Two bosons in a harmonic trap with a dimple, in one dimension

Two bosons (ħ = m = 1) move in the continuum on the whole line, in the potential v(x) = 0.25x² − exp(−x²/0.25). They have the softened dipolar repulsion w(r) = 0.5/(r² + 0.5625)^(3/2). E is the lowest level, and E′ the second level.

Bounds, including those on v, orbital energies and Onsager's cost, are rounded outwards (lower ones down, upper ones up). Gaps come from the printed numbers.

Cutting the line at ±6 with Neumann conditions can only lower E, and v ≥ 8.999 outside. With one or two particles out there, their repulsion dropped and the rest bounded as below, the energy is at least −0.088 + 8.999 = 8.911 or 2 × 8.999 = 17.998. So a lower bound for |x| < 6 holds on the whole line, up to 8.911.

Inside the cuts, orbitals 1 to 5 have energies of at least −0.088, 0.996, 1.640, 2.407, 3.096. Dropping w gives E ≥ −2 × 0.088 = −0.176.

Onsager: w is positive definite, so the two particles with countercharges 0.8 and 0.8 at −0.5 and 0.5 have energy ≥ 0, self-terms included. In place of their repulsion, v gains 0.8w(|x + 0.5|) + 0.8w(|x − 0.5|), at a cost of ½(2 + 0.8² + 0.8²)w(0) + 0.64w(1) ≤ 2.108. The new levels inside the cuts give E ≥ 2 × 0.843 − 2.108 = −0.422, worse than dropping w.

A preliminary trial state gives E ≤ 0.36. Bazley's inequality w ≥ P[P(w + c)⁻¹P]⁻¹P − c holds for any projection P and shift c > 0. If P keeps the orbital products with energy under the cutoff 0.36 + c, all others stay at or above 0.36, and a finite matrix gives the bound. For the orbitals (1,1) alone, ⟨w⟩ ≈ 0.587 would become 1/1.056 − 0.5 ≈ 0.447 at c = 0.5. The cutoff 0.86 keeps one state and gives 0.271. The best trial state's main configurations in the first eight orbitals have these uncertified weights.
orbitals | energy | in that matrix's lowest state | in the best trial state
(1,1) | −2 × 0.088 = −0.176 | 1.0000 | 0.9730
(1,3) | −0.088 + 1.640 = 1.552 | left out | 0.0172
(2,2) | 2 × 0.996 = 1.992 | left out | 0.0065
(2,4) | 0.996 + 2.407 = 3.403 | left out | 0.0011
(1,5) | −0.088 + 3.096 = 3.008 | left out | 0.0008
(3,3) | 2 × 1.640 = 3.280 | left out | 0.0005
(3,5) | 1.640 + 3.096 = 4.736 | left out | 0.0002
all others | – | under 0.0005 | 0.0007

Rayleigh–Ritz with walls at ±6 gives upper bounds, and gaps are relative to w's effect, 0.534.
c | cutoff | Neumann states | lower | upper | gap | time
0.5 | 0.86 | 1 | 0.27 | 0.42 | 28% | 40 ms
1.5 | 1.86 | 3 | 0.337 | 0.386 | 9.2% | 40 ms
3 | 3.36 | 8 | 0.352 | 0.368 | 3.0% | 40 ms
7 | 7.36 | 31 | 0.3569 | 0.3594 | 0.47% | 40 ms
15 | 15.36 | 120 | 0.35764 | 0.35786 | 0.041% | 60 ms
30 | 30.36 | 301 | 0.357695 | 0.357711 | 0.0030% | 0.14 s
So 0.357695 ≤ E ≤ 0.357711. The trial state has ⟨w⟩ ≈ 0.476 and largest natural occupations 1.981, 0.016, 0.003, under 0.001.

The same method encloses the other states.
state | bound without w (inside the cuts) | main orbitals and weight | lower | upper | minus E
second level | 0.908 | (1,2), 96% | 1.3000851 | 1.3000924 | [0.9423741, 0.9423974]
third level | 1.552 | (1,3), 92% | 1.809225 | 1.809238 | [1.451514, 1.451543]

Other repulsions give:
w | E | E′ − E
0.05/(r² + 0.5625)^(3/2) | [−0.11754, −0.11753] | [1.07121, 1.07123]
0.125/(r² + 0.5625)^(3/2) | [−0.03212, −0.03210] | [1.05107, 1.05110]
0.25/(r² + 0.5625)^(3/2) | [0.10494, 0.10496] | [1.01605, 1.01609]
0.75/(r² + 0.5625)^(3/2) | [0.57983, 0.57986] | [0.86825, 0.86830]